A bulk donor with Weyl spin–orbit coupling, in a Zeeman field

In effective atomic units, H = ½p² + 0.4σ·p − 0.2σ_z − 1/r, with Pauli matrices σ. Enclose E, the lowest level with J_z = L_z + σ_z/2 = −3/2, in the 3D continuum.

Bounds are rounded outwards (lower ones down, upper ones up). Gaps and percentages come from the printed numbers.

Without the attraction, H₀ has the lowest band ½p² − √((0.4p_x)² + (0.4p_y)² + (0.4p_z − 0.2)²). At its minimum the spin lies along the field, and the energy is E₀ = −0.4²/2 − 0.2 = −0.28.

Absorbing the coupling into a matrix gauge field costs at most (0.16 + 0.16 + 0.16)/2, so the diamagnetic inequality gives E ≥ −0.5 − 0.24 − 0.2 = −0.94. Giving 0.275p² to the attraction puts its lowest level in this sector, n = 2, at −0.125/0.55. Then the band of H₀ − 0.275p² starts at −0.4²/0.9 − 0.2 = −17/45. Together, E ≥ −0.60506. From above, the trial function r e^(−λr) with nℓ, m, spin = 2p, −1, ↓ has ⟨H⟩ = 0.5λ² − 0.5λ + 0.2, and λ = 0.5 gives E ≤ 0.075.

To prove E ≥ ε, show that H − ε has no negative eigenvalue. For a share t of the kinetic energy, write H − ε = [t(p² + λ²)/2 − 1/r] + W. The bracket is diagonal in the Sturmians, which are Coulomb functions with the common exponent λ and ⟨1/r⟩ = 1, here times i^ℓ. Its entries are tλn − 1, with n = radial nodes + ℓ + 1, so only the first few are negative. If W ≥ 0, then W ≥ WP(PWP)⁻¹PW for any projector P (Aronszajn), and with P on a few Sturmians that leaves a finite matrix. For one function φ, with w = ⟨s, Wφ⟩ on each Sturmian s, the determinant changes sign, so that one negative eigenvalue is lifted, if ⟨φ, Wφ⟩ + Σw²/(tλn − 1) < 0. Sturmians left out of a table have w = 0.

Take t = 0.46, λ = 0.8 and ε = −0.5. Then the band of H₀ − 0.23p² starts at −0.4²/1.08 − 0.2 = −47/135. That is at least ε + tλ²/2 = −0.3528, so W ≥ 0. For the single Sturmian φ with nℓ, m, spin = 2p, −1, ↓,
  Wφ = [0.864/r + 0.18 + 0.4σ·p − 0.2σ_z]φ.
The table has each operator's element between s and φ at λ = 1. By scaling, w is their sum with the weights 0.18/0.8 = 0.225, 0.4 and −0.2/0.8 = −0.25, plus 0.864 for s = φ.
s (nℓ, m, spin) | overlap | σ·p | σ_z | w | tλn − 1 | w²/(tλn − 1)
2p, −1, ↓ | 2 | 0 | −2 | 1.814 | −0.264 | −12.46
3p, −1, ↓ | −1 | 0 | 1 | −0.4750 | 0.104 | 2.169
3d, −1, ↓ | 0 | −1 | 0 | −0.4000 | 0.104 | 1.538
3d, −2, ↑ | 0 | 2 | 0 | 0.8000 | 0.104 | 6.154
The last column and ⟨φ, Wφ⟩ = 1.814 add up to −0.79 < 0. That lifts the bracket's only negative entry, so E ≥ −0.5.

Now P takes all Sturmians with n ≤ N. The upper bound is Rayleigh–Ritz's in the same shells, with its own λ, and both are checked in interval arithmetic.
N | functions | λ | t | lower | upper | gap/binding | seconds, given λ
2 | 1 | 0.75 | 0.49 | −0.50 | 0.08 | 6.0 | 0.009
3 | 4 | 0.7 | 0.41 | −0.437 | −0.329 | 1.1 | 0.01
4 | 9 | 0.7 | 0.34 | −0.405 | −0.364 | 0.42 | 0.01
6 | 25 | 0.6 | 0.33 | −0.3789 | −0.37593 | 0.031 | 0.01
8 | 49 | 0.6 | 0.32 | −0.376782 | −0.376689 | 9.6e-4 | 0.01
11 | 100 | 0.6 | 0.32 | −0.37672443 | −0.37672397 | 4.8e-6 | 0.02
15 | 196 | 0.6 | 0.32 | −0.37672418263 | −0.37672418226 | 3.8e-9 | 0.04
The binding energy obeys 0.09672418226 ≤ E₀ − E ≤ 0.09672418263, and relative gaps use its lower end. The earlier lower bounds fall short of the best upper one by 582% (diamagnetic inequality), 236% (shared kinetic energy) and 127% (one-function projection).

Perturbation theory from −1/8 adds 0.2 at first order, and −0.4 (ℓ = 2) at second order. Its total, −0.3250, is above the best upper bound by 53% of the binding energy.

Keeping only the lowest angular momenta, at N = 8 and the same λ, with t searched afresh:
max ℓ | its weight in ψ at N = 15 (uncertified) | lower | upper
1 | 0.0934 | −0.51 | 0.08
2 | 0.4935 | −0.436 | −0.332
3 | 0.2971 | −0.402 | −0.366
4 | 0.0920 | −0.3843 | −0.3744
5 | 0.0199 | −0.3778 | −0.37626

The best Ritz function's moments (uncertified), with the first trial's in brackets, are ⟨1/r⟩ ≈ 0.205 (0.250), ⟨r⟩ ≈ 5.92 (5.00), ⟨σ·p⟩ ≈ −0.588 (0) and ⟨σ_z⟩ ≈ 0.783 (−1.00).

Other levels, bounded the same way:
sector | level | lower | upper | level − E ≥ | ≤
J_z = 1/2 | 1 | −0.858863 | −0.858861 | −0.482139 | −0.482136
J_z = −1/2 | 1 | −0.599662 | −0.599648 | −0.222938 | −0.222923
J_z = 3/2 | 1 | −0.454985 | −0.454984 | −0.078261 | −0.078259

The sector's lowest level of H + gσ_z is concave in g, and its slope is the mean ⟨σ_z⟩. So the chords between lower bounds at ±g and E ≤ −0.37672418226 enclose that mean.
g | lower at g | lower at −g | mean ≥ | ≤
0.06 | −0.33487445569 | −0.42673869543 | 0.69 | 0.84
0.006 | −0.37206506354 | −0.38146050809 | 0.776 | 0.790
0.0006 | −0.37625469473 | −0.37719444213 | 0.7824 | 0.7838